Bounding an observable with 2-RDM conditions: one C–S σ bond and three lone pairs of the methanethiolate ion with its C–S bond stretched to 2.90 Å

The methanethiolate ion (CH₃S⁻, SMILES C[S-]), with its C–S bond stretched from 1.80 to 2.90 Å. Its heavy atoms lie along y. We keep 8 electrons in 7 localized RHF/def2-SVP orbitals, and freeze the other 18. Filled in the mean field: 1 = s(S), 2 = σ(C–S), 3 = px(S), 4 = pz(S). Empty: 5 = σ*(C–S), 6 = outer dxy(S), 7 = outer dyz(S). Outer orbitals lie beyond the valence shells.

H = Σ h_pq E_pq + ½ Σ (pq|rs)(E_pq E_rs − δ_qr E_ps), where E_pq = a_p†a_q + b_p†b_q, and a and b annihilate up and down electrons. Our bounds are for this finite model, defined by these rounded integrals, with h_pq = h_qp, (pq|rs) = (qp|rs) = (rs|pq) and all others zero. Repulsion integrals under 5 were replaced by their mean field. All energies are in millihartree.
h11 = −3272, h22 = −2130, h33 = −2714, h44 = −2714, h55 = −2406, h66 = −2081, h77 = −2081, h12 = −77, h15 = 56, h25 = 468, h36 = 78, h47 = 78
(11|11) = 516, (11|22) = 276, (11|33) = 466, (11|44) = 466, (11|55) = 389, (11|66) = 512, (11|77) = 512, (22|22) = 436, (22|33) = 264, (22|44) = 264, (22|55) = 368, (22|66) = 291, (22|77) = 291, (33|33) = 465, (33|44) = 412, (33|55) = 352, (33|66) = 480, (33|77) = 437, (44|44) = 465, (44|55) = 352, (44|66) = 437, (44|77) = 480, (55|55) = 399, (55|66) = 401, (55|77) = 401, (66|66) = 555, (66|77) = 498, (77|77) = 555
(12|12) = 25, (13|13) = 102, (14|14) = 102, (15|15) = 71, (16|16) = 56, (17|17) = 56, (23|23) = 8, (24|24) = 8, (25|25) = 128, (26|26) = 21, (27|27) = 21, (34|34) = 26, (35|35) = 19, (36|36) = 80, (37|37) = 12, (45|45) = 19, (46|46) = 12, (47|47) = 80, (56|56) = 53, (57|57) = 53, (67|67) = 28
(11|12) = −7, (11|15) = 12, (11|25) = −116, (11|36) = −42, (11|47) = −42, (22|12) = 22, (22|15) = −40, (22|25) = 80, (22|36) = 26, (22|47) = 26, (33|25) = −95, (33|36) = −24, (33|47) = −21, (44|25) = −95, (44|36) = −21, (44|47) = −24, (55|12) = 11, (55|15) = −20, (55|25) = −14, (66|15) = 9, (66|25) = −117, (66|36) = −42, (66|47) = −34, (77|15) = 9, (77|25) = −117, (77|36) = −34, (77|47) = −42
(12|15) = −41, (12|36) = 37, (12|47) = 37, (13|16) = −20, (13|26) = 39, (13|35) = −6, (13|56) = −63, (14|17) = −20, (14|27) = 39, (14|45) = −6, (14|57) = −63, (15|25) = −6, (15|36) = −63, (15|47) = −63, (16|23) = 18, (16|35) = −29, (16|56) = 10, (17|24) = 18, (17|45) = −29, (17|57) = 10, (23|35) = −12, (24|45) = −12, (25|36) = 11, (25|47) = 11, (26|35) = −5, (26|56) = −33, (27|45) = −5, (27|57) = −33, (34|67) = 21, (35|56) = 6, (36|47) = 56, (37|46) = 12, (45|57) = 6

We want two-sided bounds on A = m3n5, a charge correlation of px(S) and σ*(C–S), in the lowest singlet. Which conditions matter for it? The variational 2-RDM (two-electron reduced density matrix) lower bound, or bootstrap, is a semidefinite program. Its unknowns are the one- and two-body moments (expectation values), and it minimizes ⟨H⟩ under conditions that the true state meets. The moments that it finds, the minimizer, need not be those of any state. They can be taken real, and averaged over spin rotations and the changes of orbitals' signs that leave H unchanged. We start with the sum rules ⟨N⟩ = 8, ⟨E_pq N⟩ = 8⟨E_pq⟩ and ⟨S²⟩ = 0, and with ⟨O†O⟩ ≥ 0 for every O that removes two electrons (the P condition), adds two (Q) or moves one (G). To bound A, we minimize ⟨A⟩ or ⟨−A⟩ instead, with the ceiling ⟨H⟩ ≤ −11799.84, which is just above the energy of multireference CISD (up to two electrons moved from 2222000 or 2022200). We build several such CI states with the help of the exact eigenvector, and pick one with a small error. At each step we try further conditions, going on to larger ones, up to a limit, if none gains much. We shortlist them by their results, and from that list keep the cheapest that narrows the range at least three quarters as much as the best. Tables also give the gain in the energy bound.

For orbital 1, say, α1 = a1†a1, β1 = b1†b1, α1′ = 1 − α1, n1 = E11, m1 = 2 − n1, S1 is its spin, and z1, s1 and d1 project on zero, single and double occupation. A configuration lists the number of electrons in each orbital. We compare with a trial state, here the lowest singlet eigenvector, at −11800.630. Its main configurations, with their weights rounded down, are 2222000 88.8%, 2022200 7.9%, 2122100 0.87%, 1212110 0.40%, 1221101 0.40%, 1122200 0.21%. Numbers are computed in floating point unless they are called proved. Proved bounds are rounded outwards. Unproved energies and gains can be off by 1 in their last digit, as we round them so that they add up. Working uses the printed numbers, an expectation value given without working uses the unrounded moments, and a 0 may be a small number rounded.

The trial state has ⟨A⟩ = 0.0132. Adding λA to H, made Hermitian, would change its energy by λ⟨A⟩ − ½χλ² to second order, with χ = 0.203 per hartree. So actual states with a small extra energy g can shift ⟨A⟩ by about √(2χg). P, Q and G bound the energy by −11809.441, which is g = 9.601 below the ceiling, and that suggests a range of ±0.0624. Diagonalizing H + λA for all λ shows that actual singlet states within that g shift it by −0.0132 and +0.2186 at most.

Step 1. The range is 0.0000 to 0.3774, a width of 0.3774. We always look at the end that is further from the trial state's value. Here that is the upper end, the minimizer of ⟨−A⟩. We show a few of the moments, rounded, in units of 10⁻⁴. We mostly pick ones that differ a lot from the trial state's, or that A or a test below depends on.
moment | meaning | trial state | minimizer
d7 | outer dyz(S) doubly occupied | 20 | 66
m3 | holes in px(S) | 135 | 2717
m3n5 | holes in px(S) times electrons in σ*(C–S) | 132 | 3774
m3n6 | holes in px(S) times electrons in outer dxy(S) | 133 | 301
S1·S7 | spin correlation of s(S) and outer dyz(S) | 11 | 28
S3·S5 | spin correlation of px(S) and σ*(C–S) | 9 | −1142
E52 | an electron from σ(C–S) to σ*(C–S) | −904 | −1886
Against the trial state, the minimizer changes the terms of H that move no electrons by +30.32. Among the others, it saves most on moving an electron from σ(C–S) to σ*(C–S) (−21.44).

To find the numbered tests, we scan thousands of simple inequalities at the minimizer, and pick a few that it breaks, favouring short ones with a large estimated gain. For contrast, we sometimes add one that it meets.

(1) The spin of s(S) can couple to outer dyz(S) only while that holds one electron, and S1·S7 is −¾ in a singlet and ¼ in a triplet. So S1·S7 ≤ ¼ s7.
⟨¼ s7 − S1·S7⟩ = ¼(33) − 28 = −19.75, which is impossible. The trial state gives 6.8.

(2) The spin of outer dyz(S) can't pair fully with pz(S) and σ*(C–S) at once. They have spin j ≤ 1, and its product with a spin ½ is at least −(j + 1)/2. So S7·(S4 + S5) ≥ −s7.
⟨s7 + S4·S7 + S5·S7⟩ = 33 + (−32) + (−29) = −28, which is impossible. The trial state gives 11.2.

(3) An odd number of electrons in px(S), outer dxy(S) and outer dyz(S) leaves a net spin. With Y = m3 − n6 + n7 − 1 and T = S3 + S6 − S7, Y + 2Tz is odd, so its square is at least 1, and averaging over rotations gives 3Y² + 4T² ≥ 3.
⟨Y²⟩ = ⟨1 − m3 + 3 n6 − n7 + 2 z3 + 2 d6 + 2 d7 − 2 m3n6 + 2 m3n7 − 2 n6n7⟩ = 10000 − 2717 + 3(175) − 165 + 2(104) + 2(64) + 2(66) − 2(301) + 2(50) − 2(183) = 7243
⟨T²⟩ = ⟨¾ s3 + ¾ s6 + ¾ s7 + 2 S3·S6 − 2 S3·S7 − 2 S6·S7⟩ = ¾(2509) + ¾(48) + ¾(33) + 2(−33) − 2(11) − 2(−6) = 1866.5
⟨3Y² + 4T² − 3⟩ = 3(7243) + 4(1866.5) − 30000 = −805, which is impossible. The trial state gives 274.

Erdahl's T1 condition is ⟨O†O + OO†⟩ ≥ 0 for any sum O of products of three annihilators. The three-body terms cancel. T2 is like T1, but for products of a creator followed by two annihilators. Braces limit O to some orbitals. Three sets in braces give the orbitals for each of O's three factors. Doublet or quartet limits O to that spin. We can ask that a few orbitals have a positive reduced density matrix, with only the electron numbers and spins that the other orbitals can complete. Its higher moments are new unknowns, shared with any other condition on those orbitals. The Brillouin conditions are ⟨[H, E_pq]⟩ = 0, which holds in any eigenstate.
A condition's cost is its number of Lagrange multipliers: one for an equation or inequality, and r(r + 1)/2 for each spin block with r rows, which makes 3724 for P, Q and G.
To search for good orbitals for a type of condition, we estimate the gains of many choices for the end that we look at, solve with up to three of the most promising, and list the best for that end. Other candidates may just take the orbitals of a numbered test. In all we solve with 18 conditions, and list 10. From a long list like this one we also drop some at random, but never the best of all for that end.
condition | cost | energy gain | least ⟨A⟩ | greatest ⟨A⟩ | width
(3) alone | 1 | 0.154 | 0.0000 | 0.3653 | 0.3653
(2) alone | 1 | 0.035 | 0.0000 | 0.3708 | 0.3708
(1) alone | 1 | 0.164 | 0.0000 | 0.3625 | 0.3625
Brillouin conditions | 21 | 0.000 | 0.0000 | 0.3768 | 0.3768
(1) for every choice of orbitals | 42 | 0.466 | 0.0000 | 0.3460 | 0.3460
quartet T1 on {1,3,4,6,7} | 55 | 1.015 | 0.0000 | 0.3443 | 0.3443
density matrix of {3,6,7} | 105 | 0.817 | 0.0000 | 0.3407 | 0.3407
density matrix of {4,5,7} | 105 | 0.276 | 0.0000 | 0.3515 | 0.3515
T2 on {6,7}†{3,4}{6,7} | 172 | 2.116 | 0.0000 | 0.2930 | 0.2930
T1 on {7}{4,5,6}{1,2,3,4} | 342 | 0.959 | 0.0000 | 0.3230 | 0.3230
The Brillouin conditions close 0% of the energy gap, and under 1% of the range. We keep T2 on {6,7}†{3,4}{6,7}.

Step 2. We look at the upper end, the minimizer of ⟨−A⟩.
moment | meaning | trial state | minimizer
d6 | outer dxy(S) doubly occupied | 20 | 54
m3 | holes in px(S) | 135 | 2090
m1n6 | holes in s(S) times electrons in outer dxy(S) | 64 | 201
m3n5 | holes in px(S) times electrons in σ*(C–S) | 132 | 2930
E52 | an electron from σ(C–S) to σ*(C–S) | −904 | −1612

(4) W = S3·S6 − 3 S1·S6 vanishes unless outer dxy(S) has an unpaired electron. If only orbital 3 has one too, W ≥ −¾, and if only 1 has, W ≥ −¾. If both have, W is −½ in the quartet and ½ ± ½√13 in the doublets. So, rounding down, W ≥ −(11/8) s6.
⟨(11/8) s6 + S3·S6 − 3 S1·S6⟩ = (11/8)(57) + (−34) − 3(25) ≈ −31, which is impossible. The trial state gives 28.9.

(5) An odd number of electrons in s(S), σ(C–S), pz(S) and outer dxy(S) leaves a net spin. With Y = m1 − m2 − m4 − n6 + 1 and T = S1 + S2 + S4 − S6, Y + 2Tz is odd, so 3Y² + 4T² ≥ 3.
⟨Y²⟩ = ⟨1 + 3 m1 − m2 − m4 − n6 + 2 z1 + 2 z2 + 2 z4 + 2 d6 − 2 m1m2 − 2 m1m4 − 2 m1n6 + 2 m2m4 + 2 m2n6 + 2 m4n6⟩ = 10000 + 3(179) − 2118 − 195 − 165 + 2(31) + 2(677) + 2(31) + 2(54) − 2(92) − 2(148) − 2(201) + 2(26) + 2(45) + 2(67) = 9039
⟨T²⟩ = ⟨¾ s1 + ¾ s2 + ¾ s4 + ¾ s6 + 2 S1·S2 + 2 S1·S4 − 2 S1·S6 + 2 S2·S4 − 2 S2·S6 − 2 S4·S6⟩ = ¾(117) + ¾(764) + ¾(133) + ¾(57) + 2(−8) + 2(−45) − 2(25) + 2(−12) − 2(−9) − 2(11) ≈ 619
⟨3Y² + 4T² − 3⟩ = 3(9039) + 4(619) − 30000 = −407, which is impossible. The trial state gives 1014.

A triangle inequality says that the probabilities of an occupation pattern on three spin orbitals and of its opposite have a nonnegative sum.
We solve with 14 conditions, and list 8.
condition | cost | energy gain | least ⟨A⟩ | greatest ⟨A⟩ | width
(5) alone | 1 | 0.022 | 0.0000 | 0.2910 | 0.2910
Brillouin conditions | 21 | 0.000 | 0.0000 | 0.2926 | 0.2926
T1 on {1,6,7} | 37 | 0.025 | 0.0000 | 0.2862 | 0.2862
density matrix of {1,6,7} | 105 | 0.303 | 0.0001 | 0.2740 | 0.2739
density matrix of {1,3,6} | 105 | 0.353 | 0.0001 | 0.2825 | 0.2824
(4) for every choice of orbitals | 210 | 0.075 | 0.0000 | 0.2868 | 0.2868
T1 on {3,6}{4,7}{1,2,4,5} | 570 | 1.195 | 0.0002 | 0.2435 | 0.2433
all triangle inequalities | 728 | 0.035 | 0.0001 | 0.2891 | 0.2890
We keep T1 on {3,6}{4,7}{1,2,4,5}.

Step 3. We look at the upper end, the minimizer of ⟨−A⟩.
moment | meaning | trial state | minimizer
m3 | holes in px(S) | 135 | 1728
m3n5 | holes in px(S) times electrons in σ*(C–S) | 132 | 2435
m4n7 | holes in pz(S) times electrons in outer dyz(S) | 133 | 214
n5n7 | electrons in σ*(C–S) times electrons in outer dyz(S) | 67 | 185
E52 | an electron from σ(C–S) to σ*(C–S) | −904 | −1464

(6) Let T = S5 + S6 + S7, the spin of σ*(C–S), outer dxy(S) and outer dyz(S), and X = s5 − s6 − s7. If just 5 is singly occupied, X = 1 and a spin is left over, so T² ≥ ¾. Otherwise X ≤ 0. So T² ≥ ¾X.
⟨T² − ¾X⟩ = ⟨(3/2) s6 + (3/2) s7 + 2 S5·S6 + 2 S5·S7 + 2 S6·S7⟩ = (3/2)(57) + (3/2)(52) + 2(−30) + 2(−29) + 2(−5) = 35.5, so it holds. The trial state gives 101.

(7) This tests the amplitude for moving two electrons from s(S) and σ*(C–S) to pz(S) and outer dyz(S) with the T2 operators u = b5†a4a7 and v = b7†a1a7, writing (u,v) for ⟨u†v + vu†⟩.
(u,u) = ⟨α4β5′α7 + α4′β5α7′⟩ = ⟨½ n7 + ¼ m4n5 − ¼ m4n7 − ¼ n5n7 + ⅓ S4·S5 + ⅓ S4·S7 + ⅓ S5·S7⟩ = ½(133) + ¼(218) − ¼(214) − ¼(185) + ⅓(−31) + ⅓(−28) + ⅓(−29) ≈ −8.1, which is already impossible
(v,v) = ⟨α1α7β7′ + α1′α7′β7⟩ = ⟨½ n7 − d7 + ⅔ S1·S7⟩ = ½(133) − 40 + ⅔(11) ≈ 34
(u,v) = ⟨−a4†b7†b5a1⟩ = ⟨−⅓ E41E75 − ⅙ E71E45⟩ = −⅓(76) − ⅙(−9) ≈ −23.8
For O = 2u + v, (O,O) = 4(−8.1) + 34 + 4(−23.8) ≈ −94, which is impossible. The trial state gives 40.

(8) X = m4 − n7, or 2 less the electrons in pz(S) and outer dyz(S), takes integer values, so X² ≥ X.
⟨X⟩ = ⟨m4 − n7⟩ = 188 − 133 = 55
⟨X²⟩ = ⟨m4 + n7 + 2 z4 + 2 d7 − 2 m4n7⟩ = 188 + 133 + 2(30) + 2(40) − 2(214) = 33
⟨½X(X − 1)⟩ = ½(33) − ½(55) = −11, which is impossible. The trial state gives 31.

We solve with 20 conditions, and list 10.
condition | cost | energy gain | least ⟨A⟩ | greatest ⟨A⟩ | width
(8) alone | 1 | 0.019 | 0.0002 | 0.2430 | 0.2428
(7) with any coefficients | 3 | 0.015 | 0.0002 | 0.2392 | 0.2390
density matrix of {4,7} | 15 | 0.019 | 0.0002 | 0.2423 | 0.2421
Brillouin conditions | 21 | 0.000 | 0.0002 | 0.2432 | 0.2430
density matrix of {5,6,7} | 105 | 0.000 | 0.0002 | 0.2435 | 0.2433
T2 on {2,5,6}†{6}{1,3,5} | 216 | 0.139 | 0.0002 | 0.2364 | 0.2362
quartet T2 on {1,2,3,5}†{1,3,5,6}{2,3,5,6} | 820 | 0.329 | 0.0002 | 0.2237 | 0.2235
T1 on {1,2,3,5,6} | 875 | 0.340 | 0.0003 | 0.2221 | 0.2218
density matrices of {1,2,3,5} and {1,3,5,6} | 1804 | 1.390 | 0.0005 | 0.1762 | 0.1757
T2 on {1,2,3,5}†{3,6}{1,2,3,5} | 2236 | 0.490 | 0.0002 | 0.2232 | 0.2230
We keep the density matrices of {1,2,3,5} and {1,3,5,6}.

Step 4. We look at the upper end, the minimizer of ⟨−A⟩.
moment | meaning | trial state | minimizer
m3 | holes in px(S) | 135 | 1266
m3n5 | holes in px(S) times electrons in σ*(C–S) | 132 | 1762
m4n7 | holes in pz(S) times electrons in outer dyz(S) | 133 | 222
E52 | an electron from σ(C–S) to σ*(C–S) | −904 | −1283
E41E75 | electrons from s(S) to pz(S) and from σ*(C–S) to outer dyz(S) | 71 | 117

(9) This tests the amplitude for moving two electrons from s(S) and σ*(C–S) to pz(S) and outer dyz(S) with the T2 operators u = b5†a4a7 and v = b7†a1a7.
(u,u) = ⟨α4β5′α7 + α4′β5α7′⟩ = ⟨½ n7 + ¼ m4n5 − ¼ m4n7 − ¼ n5n7 + ⅓ S4·S5 + ⅓ S4·S7 + ⅓ S5·S7⟩ = ½(133) + ¼(251) − ¼(222) − ¼(135) + ⅓(−24) + ⅓(−28) + ⅓(−28) ≈ 13.3
(v,v) = ⟨α1α7β7′ + α1′α7′β7⟩ = ⟨½ n7 − d7 + ⅔ S1·S7⟩ = ½(133) − 39 + ⅔(12) = 35.5
(u,v) = ⟨−a4†b7†b5a1⟩ = ⟨−⅓ E41E75 − ⅙ E71E45⟩ = −⅓(117) − ⅙(−19) ≈ −36
For O = u + v, (O,O) = 13.3 + 35.5 + 2(−36) = −23.2, which is impossible. The trial state gives 19.

(10) An odd number of electrons in s(S), pz(S) and outer dyz(S) leaves a net spin. With Y = m1 + m4 − n7 − 1 and T = S1 + S4 + S7, Y + 2Tz is odd, so 3Y² + 4T² ≥ 3.
⟨Y²⟩ = ⟨1 − m1 − m4 + 3 n7 + 2 z1 + 2 z4 + 2 d7 + 2 m1m4 − 2 m1n7 − 2 m4n7⟩ = 10000 − 176 − 227 + 3(133) + 2(33) + 2(45) + 2(39) + 2(128) − 2(125) − 2(222) = 9792
⟨T²⟩ = ⟨¾ s1 + ¾ s4 + ¾ s7 + 2 S1·S4 + 2 S1·S7 + 2 S4·S7⟩ = ¾(110) + ¾(136) + ¾(56) + 2(−34) + 2(12) + 2(−28) = 126.5
⟨3Y² + 4T² − 3⟩ = 3(9792) + 4(126.5) − 30000 = −118, which is impossible. The trial state gives 28.1.

T2′ extends T2 by letting each of its two squares add its own single annihilators, on any of the same orbitals, to O. The stability condition is ⟨[O†, [H, O]]⟩ ≥ 0 for every combination O of the E_pq, which keeps N and S and so can't lower the energy.
We solve with 24 conditions, and list 10.
condition | cost | energy gain | least ⟨A⟩ | greatest ⟨A⟩ | width
(9) with any coefficients | 3 | 0.070 | 0.0005 | 0.1714 | 0.1709
Brillouin conditions | 21 | 0.002 | 0.0005 | 0.1761 | 0.1756
(10) for every choice of orbitals | 35 | 0.011 | 0.0005 | 0.1751 | 0.1746
T2 on {5,7}†{7}{1,4} | 46 | 0.070 | 0.0005 | 0.1714 | 0.1709
density matrix of {1,4,7} | 105 | 0.683 | 0.0007 | 0.1604 | 0.1597
density matrices of {1,2,4}, {1,4,7}, {2,4,7} and {4,5,7} | 420 | 0.876 | 0.0008 | 0.1555 | 0.1547
density matrix of {1,4,5,7} | 902 | 1.578 | 0.0011 | 0.1339 | 0.1328
stability condition | 1225 | 0.000 | 0.0005 | 0.1762 | 0.1757
T2′ on {1,2,5,7}†{1,2,4,5}{1,2,4,5,7} | 6491 | 0.888 | 0.0008 | 0.1505 | 0.1497
all of T1 | 6958 | 1.148 | 0.0010 | 0.1511 | 0.1501
We keep the density matrix of {1,4,5,7}.

Step 5. We look at the upper end, the minimizer of ⟨−A⟩.
moment | meaning | trial state | minimizer
m3 | holes in px(S) | 135 | 968
m3n5 | holes in px(S) times electrons in σ*(C–S) | 132 | 1339
S3·S5 | spin correlation of px(S) and σ*(C–S) | 9 | −320
E52 | an electron from σ(C–S) to σ*(C–S) | −904 | −1157
E53² | a pair from px(S) to σ*(C–S) | −776 | −1476

We solve with 20 conditions, and list 10.
condition | cost | energy gain | least ⟨A⟩ | greatest ⟨A⟩ | width
Brillouin conditions | 21 | 0.001 | 0.0011 | 0.1339 | 0.1328
T2 on {2,5}†{3,6}{1,2,5} | 378 | 0.000 | 0.0011 | 0.1339 | 0.1328
all triangle inequalities | 728 | 0.000 | 0.0011 | 0.1339 | 0.1328
T1 on {6,7}{1,3,4,5,6}{1,3,4,5,7} | 1411 | 0.124 | 0.0011 | 0.1299 | 0.1288
T2′ on {1,2,4,5,7}†{1,4}{3,6} | 1695 | 0.012 | 0.0011 | 0.1316 | 0.1305
quartet T2 on {1,2,3,4,5,7}†{1,4,6,7}{3,4,6,7} | 1830 | 0.118 | 0.0011 | 0.1304 | 0.1293
T2 on {1,2,4,5,7}†{3,6}{1,2,4,5} | 4060 | 0.077 | 0.0011 | 0.1285 | 0.1274
T1 on {1,2,6,7}{1,2,3,4,6}{1,2,3,4,5,6} | 5060 | 0.319 | 0.0012 | 0.1236 | 0.1224
all of T1 | 6958 | 0.491 | 0.0013 | 0.1201 | 0.1188
T2 on {1,2,3,4,5,7}†{3,6}{1,2,4,5,6,7} | 11802 | 0.203 | 0.0011 | 0.1238 | 0.1227
We keep all of T1.

Step 6. We look at the upper end, the minimizer of ⟨−A⟩.
moment | meaning | trial state | minimizer
m3 | holes in px(S) | 135 | 870
m3n5 | holes in px(S) times electrons in σ*(C–S) | 132 | 1201
S3·S5 | spin correlation of px(S) and σ*(C–S) | 9 | −281
E52 | an electron from σ(C–S) to σ*(C–S) | −904 | −1129
E53² | a pair from px(S) to σ*(C–S) | −776 | −1465

We solve with 10 conditions, and list 6.
condition | cost | energy gain | least ⟨A⟩ | greatest ⟨A⟩ | width
Brillouin conditions | 21 | 0.006 | 0.0013 | 0.1200 | 0.1187
density matrices of {1,2,4}, {1,2,6}, {1,2,7} and {1,3,4} | 420 | 0.000 | 0.0013 | 0.1201 | 0.1188
quartet T2 on {1,2,4,5}†{1,4,5,6}{3,4,5,6} | 820 | 0.000 | 0.0013 | 0.1189 | 0.1176
density matrix of {3,4,6,7} | 902 | 0.375 | 0.0015 | 0.1046 | 0.1031
T2′ on {3,4,6,7} | 2928 | 0.037 | 0.0014 | 0.1176 | 0.1162
T2 on {1,2,3,4,5,6,7}†{1,2,5,6,7}{1,2,5,6,7} | 17885 | 0.152 | 0.0014 | 0.1189 | 0.1175
We keep the density matrix of {3,4,6,7}.

For comparison, we add whole conditions to P, Q and G in place of ours.
condition | cost | energy gap | width | width with the Brillouin conditions too
all of T1 | 6958 | 4.449 | 0.2123 | 0.2121
all of T2′ | 74781 | 0.127 | 0.0447 | 0.0447

For the conditions that we kept, the Lagrange multipliers write A and −A as constants plus terms with nonnegative expectation values (sum-of-squares certificates, too long to print). Rounding them and the trial state, checking in exact arithmetic and rounding the result outwards proves 0.0014 ≤ ⟨A⟩ ≤ 0.1047.